Nucleation of superconductivity in a film in a reversing magnetic field

The linearized Ginzburg–Landau operator H = −∂²/∂x² + (−i∂/∂y − A(x))² acts in the continuum strip, with ∂ψ/∂x = ½ψ at x = 0 and ∂ψ/∂x = 0 at x = 3.5. The field B = A′ is 2 for 0 < x < 2 and −0.5 for 2 < x < 3.5, and A(0) = 0. Enclose E, the bottom of the spectrum.

Bounds are rounded outwards (lower ones down, upper ones up), and the least values of G and the parabolas' minima are rounded down. Gaps come from the printed numbers.

Here A = 2x and −½x + 5 in turn. For ψ = e^(iky)f(x), the potential for f is (A − k)², with lowest level E(k).

From above, take f = −17 + 36x − 4x² on 0.5 < x < 3.5, and 0 elsewhere.
x | ∫f² | ∫f′² | ∫Af² | ∫A²f²
0.5 to 2 | 8523/10 | 1032 | 54549/20 | 632493/70
2 to 3.5 | 39573/10 | 312 | 1131741/80 | ≈50745.9
The best k is ⟨A⟩ ≈ 3.50844, with energy 0.2794 + 12.4296 − 12.3092, so E ≤ 0.400.

At k = 3.5, for any continuous F, expanding ∫(f′ + Ff)² ≥ 0 bounds E(k) by the least of G = F′ − F² + (A − 3.5)².
x | F | G | least
0 to 0.25 | −0.5 − 5.32x | 6.68 − 19.32x − 24.3024x² | 0.331
0.25 to 0.5 | −1.51 − 1.28x | 8.6899 − 17.8656x + 2.3616x² | 0.347
0.5 to 0.75 | −2.39 + 0.48x | 7.0179 − 11.7056x + 3.7696x² | 0.359
0.75 to 1 | −2.87 + 1.12x | 5.1331 − 7.5712x + 2.7456x² | 0.307
1 to 1.25 | −3.07 + 1.32x | 4.1451 − 5.8952x + 2.2576x² | 0.303
1.25 to 1.5 | −3.07 + 1.32x | 4.1451 − 5.8952x + 2.2576x² | 0.296
1.5 to 1.75 | −2.95 + 1.24x | 4.7875 − 6.684x + 2.4624x² | 0.301
1.75 to 2 | −2.39 + 0.92x | 7.4579 − 9.6024x + 3.1536x² | 0.311
2 to 2.25 | −1.27 + 0.36x | 0.9971 − 0.5856x + 0.1204x² | 0.289
2.25 to 2.5 | −1.27 + 0.36x | 0.9971 − 0.5856x + 0.1204x² | 0.285
2.5 to 2.75 | −1.27 + 0.36x | 0.9971 − 0.5856x + 0.1204x² | 0.285
2.75 to 3 | −1.27 + 0.36x | 0.9971 − 0.5856x + 0.1204x² | 0.297
3 to 3.25 | −1.15 + 0.32x | 1.2475 − 0.764x + 0.1476x² | 0.283
3.25 to 3.5 | −1.02 + 0.28x | 1.4896 − 0.9288x + 0.1716x² | 0.283
The boundary terms have the right sign, as F(0) = −0.5 ≥ −0.5 and F(3.5) = −0.04 ≤ 0, so E(3.5) ≥ 0.283, against an uncertified estimate of 0.360.

A ranges from 0 to 4, and beyond those k the potential only rises. In between, E(k) − k² is a minimum of functions linear in k, so it's concave and lies above its chords. Fine step potentials bound E(k) at each node:
k | E(k) ≥ | parabola below E back to the last node (rounded) | its minimum
0 | 2.696 | – | –
2 | 1.619 | k² − 2.5385k + 2.6960 | 1.085 at 1.27
3.3 | 0.407 | k² − 6.2323k + 10.0836 | 0.373 at 3.12
3.5 | 0.360 | k² − 7.0350k + 12.7325 | 0.360 at 3.5
4 | 0.569 | k² − 7.0820k + 12.8970 | 0.358 at 3.54
The weakest stretch, 3.5 to 4, gives E ≥ 0.358.

Finite elements at k = 3.527 give E ≤ 0.359488. Adding nodes where the bound is weakest, with each E(k) bounded to five places:
nodes | weakest k | lower | gap/max abs(B) | seconds
2 | 2.27 | −2.5 | 1.4 | 0.1
4 | 3.53 | 0.3524 | 0.0035 | 0.2
7 | 3.53 | 0.359447 | 2.1e-5 | 0.2
With 7 nodes, the parabolas stay above the unrounded upper bound outside [3.5, 3.6], so any minimizing k lies there.

At k = 3.527, ⟨x⟩ ≈ 2.66, ⟨(A − k)²⟩ ≈ 0.106 and E″ ≈ 1.9, and the regions hold 0.15075 and 0.84925 of the state (uncertified).